A quantum dot of six unit cubes in two layers

Layer 1:
· · ·
A B C
· · ·

Layer 2:
· D ·
· E ·
· F ·

Layers are stacked along z, with x to the right and y up the page. Bound the lowest eigenvalue λ of the continuum −∇² in the union of A to F, with ψ = 0 on its surface. How is the kinetic energy shared between the directions?

Bounds, including the ranges in percent, are rounded outwards (lower ones down, upper ones up). Gaps and those ranges come from the printed bounds.

Enlarging the dot lowers λ, so the enclosing 3×3×2 box gives λ ≥ π²(1/9 + 1/9 + 1/4) ≥ 4.660. The ball of the same volume 6, with a radius just under 1.1273, lies lower too (Faber–Krahn), so λ ≥ π²/1.1273² ≥ 7.766. Along a wall-to-wall chord of length ℓ, the kinetic energy is at least π²/ℓ² per unit probability. Summed over the axis-parallel chords through a point, 1/ℓ² is 1/9 + 1/4 + 1 = 49/36 in B and E; 1/9 + 1 + 1 = 19/9 in A, C, D and F. So λ ≥ 49π²/36 ≥ 13.43.

A plane section, which costs at least its own lowest level (certified separately), can replace two of the chords. Each cube then pays for its section and for the chord normal to it.

normal | sections and their lower bounds | a cheapest cube | λ ≥
x | BDEF 8.10; A, C 19.73 | B: 8.10 + π²/9 | 9.19
y | ABCE 8.10; D, F 19.73 | E: 8.10 + π²/9 | 9.19
z | ABC, DEF 10.96 | B: 10.96 + π²/4 | 13.42

The inscribed 3×1×1 box ABC gives λ ≤ 19π²/9 ≤ 20.84. A better trial state mixes the normalized ground states of three boxes, each extended by zero: u₁ on ABC (3×1×1, level 20.84), u₂ on DEF (1×3×1, level 20.84) and u₃ on BE (1×1×2, level 22.21). Where they overlap, (∫uᵢuⱼ, ∫∇uᵢ·∇uⱼ) is (0.429, 5.78) for u₁u₃ and u₂u₃. These are rounded to the safe side, and ψ = 9u₁ + 9u₂ + 10u₃ has ∫ψ² ≥ 416.44 and ∫|∇ψ|² ≤ 7677.88, so λ ≤ 18.44.

Hersch's method gives each shared face its own number p, and adds p∫ψ² over that face to the energy on one side and −p∫ψ² on the other, which changes nothing in total. Each cube then separates into intervals with these Robin coefficients at their ends (∞ at walls), and λ is at least the lowest cube's level. The table gives each interval's two coefficients and its ground state, with rounded constants and coordinates measured within the cube, and adds up the exact levels, each rounded down.

cube | x ends: ground state | y | z | level ≥
A | (∞, −2.1): sinh(2.03x) | (∞, ∞): sin(πy) | (∞, ∞): sin(πz) | −4.12 + 9.86 + 9.86 = 15.60
B | (2.1, 2.1): cos(1.75x − 0.88) | (∞, ∞): sin(πy) | (∞, 0): sin(πz/2) | 3.06 + 9.86 + 2.46 = 15.38
C | (−2.1, ∞): sinh(2.03(1−x)) | (∞, ∞): sin(πy) | (∞, ∞): sin(πz) | −4.12 + 9.86 + 9.86 = 15.60
D | (∞, ∞): sin(πx) | (−2.1, ∞): sinh(2.03(1−y)) | (∞, ∞): sin(πz) | 9.86 − 4.12 + 9.86 = 15.60
E | (∞, ∞): sin(πx) | (2.1, 2.1): cos(1.75y − 0.88) | (0, ∞): cos(πz/2) | 9.86 + 3.06 + 2.46 = 15.38
F | (∞, ∞): sin(πx) | (∞, −2.1): sinh(2.03y) | (∞, ∞): sin(πz) | 9.86 − 4.12 + 9.86 = 15.60

Hence λ ≥ 15.38, set by B and E, which beats the planes' 13.42. Subdividing tightens this. Each row below uses the optimal p on its grid for the lower bound, and Rayleigh–Ritz with piecewise triquadratic functions for the upper one. Graded parts grow as 1:3:5 from both ends.

parts per side | numbers p | functions | lower | upper | gap/upper | time
1 | 5 | 11 | 15.44 | 17.22 | 10% | 10 ms
2 equal | 92 | 207 | 15.66 | 16.92 | 7.4% | 30 ms
4 equal | 944 | 2303 | 16.16 | 16.75 | 3.5% | 0.2 s
4 graded | 944 | 2303 | 16.33 | 16.72 | 2.3% | 0.2 s
6 graded | 3420 | 8591 | 16.49 | 16.69 | 1.2% | 1.0 s

Let T be the ground state's kinetic energy along one axis. Multiplying that term by t is the same as dividing lengths along the axis by √t, and the new level is at most 16.69 + (t − 1)T.

axis | t | lower | upper | hence
x | 0.64 | 13.73 | 14.05 | T ≤ 8.23
x | 1.44 | 18.36 | 18.73 | T ≥ 3.79
y | 0.64 | 13.73 | 14.05 | T ≤ 8.23
y | 1.44 | 18.36 | 18.73 | T ≥ 3.79
z | 0.64 | 14.75 | 15.06 | T ≤ 5.39
z | 1.44 | 18.02 | 18.47 | T ≥ 3.02

With 16.49 ≤ λ ≤ 16.69, T is 22% to 50% of λ along x (the best trial state has 37.2%), 22% to 50% of λ along y (the best trial state has 37.2%) and 18% to 33% of λ along z (the best trial state has 25.5%). Rounding makes the trial shares' sum 99.9%.